Delsarte–Yudin and Cohn–Woo three-point bounds for 91 particles on the sphere S¹⁴ with the logarithmic repulsion −ln r

N = 91 classical particles lie on the unit sphere in ℝ¹⁵, and r is the chord between two. The energy E sums −ln r over all 4095 pairs, and E₀ is its minimum.

Bounds are rounded outwards (lower ones down, upper ones up). The percentages that pairs and triples leave or close come from the printed bounds.

With t = x·y = 1 − r²/2, a pair has f(t) = −½ ln(2 − 2t). The zonal polynomials of S¹⁴ are P₁ = t, P₂ = (15t² − 1)/14, P₃ = (17t³ − 3t)/14, P₄ = (323t⁴ − 102t² + 3)/224, … By the addition theorem, each structure factor S_k = 1 + (2/91) Σ_pairs P_k(t) is a sum of squares. For h = Σ c_k P_k,
E = 4140.5 c₀ − 45.5 h(1) + Σ_pairs (f − h) + 45.5 Σ_(k≥1) c_k S_k,
so E₀ ≥ 4140.5 c₀ − 45.5 h(1) if h ≤ f and c₁, c₂, … ≥ 0.

Where should h touch f? The uniform moments are ⟨t^j⟩ = 0, 1/15, 0, 1/85, … If S₁ to S_m vanished, a particle's 90 partners would have Σ t^j = 91⟨t^j⟩ − 1 = −1, 76/15, −1, 6/85, … up to j = m. Rule m, the Gauss or Radau quadrature for these sums, puts w partners at each root t of a polynomial. As f's derivatives are nonnegative, its Hermite interpolant there is an h ≤ f. Each has c_k ≥ 0, and proves E₀ ≥ 45.5 Σ w f. The last column is the rule's own 1 + Σ w P_(m+1)(t), which no real configuration can make negative. All entries are calculated from the unrounded t and w.
m | polynomial | t (w) | f(t) | lower bound | S_(m+1)
1 | 90t + 1 | −0.011 (90) | −0.3521 | −1441.9 | −5.4
2 | (t + 1)(1335t − 61) | −1 (4.89), 0.046 (85.11) | −0.6931, −0.3232 | −1405.8 | −4.7
3 | 1125t² + 210t − 61 | −0.344 (30.25), 0.158 (59.75) | −0.4945, −0.2609 | −1389.782 | 0.56
At m = 4 the rule needs w = −0.79 at t = −1. Rule 3 has S₅ = 1.5, S₆ = 1.2, S₇ = 0.78, S₈ = 0.95, S₉ = 1.1, and nothing negative up to k = 16, so by duality those degrees add nothing.

For an explicit h of degree 3, round the nodes to −0.35, −0.35, 0.15, 0.15 (doubled where h is tangent). Calculated unrounded and shown to 6 decimals, f's divided differences are
order 0: −0.496626, −0.496626, −0.265314, −0.265314
order 1: 0.37037, 0.462624, 0.588235
order 2: 0.184506, 0.251224
order 3: 0.133434
h = −0.496626 + 0.37037(t + 0.35) + 0.184506(t + 0.35)² + 0.133434(t + 0.35)²(t − 0.15)
= −0.346846 + 0.50186t + 0.257895t² + 0.133434t³
= −0.329653 + 0.525407 P₁ + 0.240702 P₂ + 0.109887 P₃.
Here f − h = (t + 0.35)²(t − 0.15)² f⁽⁴⁾(ξ)/24 ≥ 0, h(1) = 0.54634 and E₀ ≥ −1389.79.

Could real particles follow rule 3? Call its shells A, B. The polynomials ℓ_a = Σ ℓ_ak P_k that are 1 on shell a and 0 on the others are 0.314 − 1.9931 P₁, 0.686 + 1.9931 P₁. Sums of their products would be uniform averages, so a pair in shell c, at t, would carry 91 Σ ℓ_ak ℓ_bk P_k(t)/n_k − ℓ_a(1)δ_bc − ℓ_b(1)δ_ac triangles with the other sides a and b, where n_k = 1, 15 counts harmonics. The table uses the unrounded t and ℓ.
ab on c | Gram determinant | count
AA on A | 0.563 | 4.034
AB on A | 0.776 | 25.217
BB on A | 0.815 | 34.532
AA on B | 0.776 | 12.767
AB on B | 0.815 | 17.484
BB on B | 0.933 | 41.265
The counts aren't all integers. About one particle, each of its B partners would see others at azimuthal cosines −0.378 (×17.484), 0.136 (×41.265), so (from the unrounded values) their structure factors on S¹³ would start 0, 0, 0.19, 0.85, 1.45, 1.05.

For three distinct particles x, y, z let u = x·y, v = x·z, p = y·z − uv and q = (1 − u²)(1 − v²). The zonal polynomials of the azimuths about x become Q₀ = 1, Q₁ = p, Q₂ = (14p² − q)/13, Q₃ = (16p³ − 3pq)/13, Q₄ = (96p⁴ − 32p²q + q²)/65, Q₅ = (24p⁵ − 12p³q + pq²)/13, … Averaged over triples, M_k[i, j] = 89⟨u^i v^j Q_k⟩ + ⟨u^(i+j) (1 − u²)^k⟩ is positive semidefinite, by the same addition theorem, and the Gram determinant requires q ≥ p². A semidefinite program adds this up to total degree D, and interval arithmetic verifies its bound.
D | moments | nearest shells t (w) with w > 0.06, uncertified | lower bound | seconds
6 | 22 | −0.34 (30.3), 0.16 (59.7) | no gain | 0.2
8 | 40 | −0.34 (30.3), 0.16 (59.7) | no gain | 0.6
10 | 66 | −0.34 (30.3), 0.16 (59.7) | no gain | 1.2
12 | 101 | −0.34 (30.3), 0.16 (59.7) | no gain | 2.6

The best of 132 numerical descents has, numerically, 91 inequivalent sites, with t from −0.534 to 0.303. Its verified energy gives −1389.782 ≤ E₀ ≤ −1389.194. Random positions average −1343.49, so the correlation energy (the amount that the upper bound saves) is 45.70. Pairs alone leave 1.3% of the correlation energy. Triples close 0% of that at D = 6, 0% at D = 8, 0% at D = 10 and 0% at D = 12, leaving 1.3%.